Weighted cluster bounds for the depleted Kondo model on the tetragonal lattice of chains at n = 4/3

Spin-½ electrons move on an infinite three-dimensional lattice with sites A and B in each cell. Each site i of kind B also has a localized spin ½, labelled i′. Each cell's bonds, with the far end's cell offset in brackets, are of two types:
  α (chains): A–B, B–A(0,1,1), with t = 1
  β (between chains): B–A(1,0,0), B–A(0,1,0), B–A(0,0,1), A–B(1,−1,−1), with t = 0.3
Each site has six bonds.

  H = −Σ_bonds t T_ij + Σ_sites J_K S_i·S_i′,

with T_ij = Σ_σ (c†_iσ c_jσ + h.c.), n_i = n_i↑ + n_i↓ and S_i the spin at i. Here J_K = 0 on A; J_K = 2 on B. There are n = 4/3 electrons per site, or 8/3 per cell, and e is the ground-state energy per site. How well do clusters of 2 to 6 sites, and stars, bound e from below?

Bounds are rounded outwards (lower ones down, upper ones up), and levels are rounded down unless marked “about”. Gaps and percentages come from the printed numbers.

Single bonds. Sharing each site's terms equally among its bonds writes H − μ Σ n_i, with μ = 2, as a sum of two-site operators h.
  α, 2 per cell (1 = A, 2 = B): h = −T_12 + (1/3) S_2·S_2′ − (1/3)(n_1 + n_2). With N = 0 to 4 electrons the lowest levels are 0, −11/24 − 0.125√65 ≥ −1.4662, −2.6724, −1.125 − 0.125√65 ≥ −2.1328 and −4/3.
  β, 4 per cell (1 = B, 2 = A): h = −0.3 T_12 + (1/3) S_1·S_1′ − (1/3)(n_1 + n_2). The levels are 0, −47/60, −1.2900, −1.45 and −4/3.
A cell has ⟨Σ n_i⟩ = 8/3, so e ≥ [2 × (−2.6724) + 4 × (−1.45) + 2 × 8/3]/2 ≥ −2.9058.

Stars. Give each site its own terms, with μ = 0.8, and half of each of its bonds. Its neighbours then enter through a single orbital 2, with hopping ½√(Σt²).
  A: Σt² = 2 × 1² + 4 × 0.3², so h = −√0.59 T_12 − 0.8 n_1, with lowest levels 0, −0.4 − 0.5√3 ≥ −1.2661, −0.8 − √3 ≥ −2.5321, −1.2 − 0.5√3 ≥ −2.0661 and −1.6 for N = 0 to 4.
  B: Σt² = 2 × 1² + 4 × 0.3², so h = −√0.59 T_12 + 2 S_1·S_1′ − 0.8 n_1, with lowest levels 0, −1.15 − 0.15√85 ≥ −2.5330, −2.8587, −1.95 − 0.05√285 ≥ −2.7941 and −1.6 for N = 0 to 4.
So e ≥ [−2.5321 − 2.8587 + 0.8 × 8/3]/2 ≥ −1.6288.

Upper bounds come from trial states. Uncorrelated sites, filled at random so as to minimize just the on-site terms, have energy −0.75. A Fermi sea among frozen local spins (hardly any net spin) gives e ≤ −1.2021. Separate rods holding 1/2 of the bonds, in matrix-product states of bond dimension 120, give e ≤ −1.3278. A gap is the distance from a lower bound to −1.3278, relative to the energy −0.75 + 1.3278 = 0.5778 gained over the uncorrelated sites.

Anderson's clusters. Averaging a ground state over the lattice's symmetries keeps its energy and gives equivalent terms equal means. So if a cluster operator h has the same total coefficient, for each type of term, as one cell of H − μ Σ n_i, then 2e − (8/3)μ = ⟨h⟩, which is at least the lowest level λ of h over all sectors of particle number and Sᶻ. Each bound has its own best μ, and a cluster's means refer to a mixture of the lowest states of h with the right density. The table gives the lower bound on e when each total is shared equally, and when the shares are optimized. Sites are named by position, so B100 is site B of cell (1,0,0).
row | sites | shape | bonds | largest sector | equal weights | optimized | gap | seconds
(a) | A000 B000 A001 | path | 1α 1β | 18 | −2.2531 | −2.1943 | 150% | <0.1
(b) | A011 B011 B100 A111 | 4-ring | 2α 2β | 104 | −1.9140 | −1.9140 | 101% | <0.1
(c) | A000 B000 A001 A011 | star | 2α 1β | 52 | −1.9219 | −1.9173 | 102% | 0.1
(d) | A000 B000 A001 B001 A011 | 4-ring, one dangling site | 3α 2β | 325 | −1.8216 | −1.7766 | 78% | 0.4
(e) | A000 B000 A001 A011 A100 | star | 2α 2β | 200 | −1.7274 | −1.7259 | 69% | 0.2
(f) | A011 B011 A022 B100 A111 B111 | two 4-rings | 4α 3β | 2136 | −1.7515 | −1.6868 | 62% | 2
(g) | A000 B000 A001 A010 A011 A100 | star | 2α 3β | 625 | −1.6579 | −1.6510 | 56% | 0.7
With equal weights (f) loses to some smaller cluster. At equal size, optimized (e) beats (d) and (g) beats (f) despite having fewer bonds. No row reaches the star bound.

Number the sites as listed, from 1. Row (a) has bonds α 12, β 23. Its optimized weights, at μ = 2.33, round to
  h = −2 T_12 − 1.2 T_23 + 2 S_2·S_2′ − 1.57 n_1 − 0.76 n_3 − 2.33 n_2.
With 0, 1, 2, … electrons the lowest levels are about 0.00, −5.24, −8.58, −9.66, −10.602, −10.600, −9.32. The proved minimum gives e ≥ [−10.6021 + 2.33 × 8/3]/2 ≥ −2.1944. A separate certificate, not shown, has less rounded coefficients, and its own minimum over all particle numbers gives −2.1943.

Row (e) has bonds α 12 24, β 23 25. Its optimized weights, at μ = 0.18, round to
  h = −2(T_12 + T_24)/2 − 1.2(T_23 + T_25)/2 + 2 S_2·S_2′ − 0.18(n_1 + n_4)/2 − 0.18 n_2.
The levels are about 0.00, −2.71, −3.70, −3.79, −3.884, −3.910, −3.932, −3.932, −3.932, −3.14, −0.72. The proved minimum gives e ≥ [−3.9317 + 0.18 × 8/3]/2 ≥ −1.7259.

Row (f) has bonds α 12 23 45 56, β 14 25 36. Its optimized weights, at μ = 1.09, round to
  h = −1.15(T_12 + T_23)/2 − 0.85(T_45 + T_56)/2 − 0.38(T_14 + T_36)/2 − 0.82 T_25 + 1.54 S_2·S_2′ + 0.46(S_4·S_4′ + S_6·S_6′)/2 − 0.35(n_1 + n_3)/2 − 0.74 n_5 − 0.62 n_2 − 0.47(n_4 + n_6)/2.
The levels are about 0.00, −2.50, −3.90, −4.83, −5.31, −5.68, −6.01, −6.20, −6.280, −6.282, −6.16, −5.72, −4.36. The proved minimum gives e ≥ [−6.2816 + 1.09 × 8/3]/2 ≥ −1.6875. A separate certificate with less rounded coefficients gives −1.6868.

Row (g) has bonds α 12 25, β 23 24 26. In its certificate, at μ = 0.37, h is the sum over rows of the coefficient times the average of the operators.
operators | equal share | mean at equal shares (uncertified) | optimized coefficient, rounded
n_i on A, total −0.37:
  n_1, n_5 | 2/5 | 1.50 | −0.37
  n_3, n_4, n_6 | 3/5 | 1.78 | 0
The terms that leave no choice add −2(T_12 + T_25)/2 − 1.2(T_23 + T_24 + T_26)/3 + 2 S_2·S_2′ − 0.37 n_2.
The levels are about 0.00, −2.80, −3.84, −4.03, −4.21, −4.259, −4.289, −4.289, −4.289, −4.289, −4.289, −3.67, −1.48. The proved minimum gives e ≥ [−4.2886 + 0.37 × 8/3]/2 ≥ −1.6510. Equal weights let ⟨n_3⟩ exceed ⟨n_1⟩ by 0.28, and the optimum brings both to about 1.60.

Reweighting (g) gains 0.0069, or 2.1% of its gap at equal weights.

The gap 0.3232 of (g) splits among the terms of H by the difference of their uncertified means:
term | coefficient per site | mean in the bound | in the best trial state | part of the gap
T_ij on α bonds | −1 | 1.141 | 0.869 | 0.272
T_ij on β bonds | −0.6 | 0.527 | 0.060 | 0.280
S_i·S_i′ on B | 1 | −0.194 | −0.423 | −0.229

Result: −1.6288 ≤ e ≤ −1.3278, a gap of 52%. The lower bound comes from the stars, as worked above. The best mean-field energy found, −1.2021, is too high by 0.1257 to 0.4267.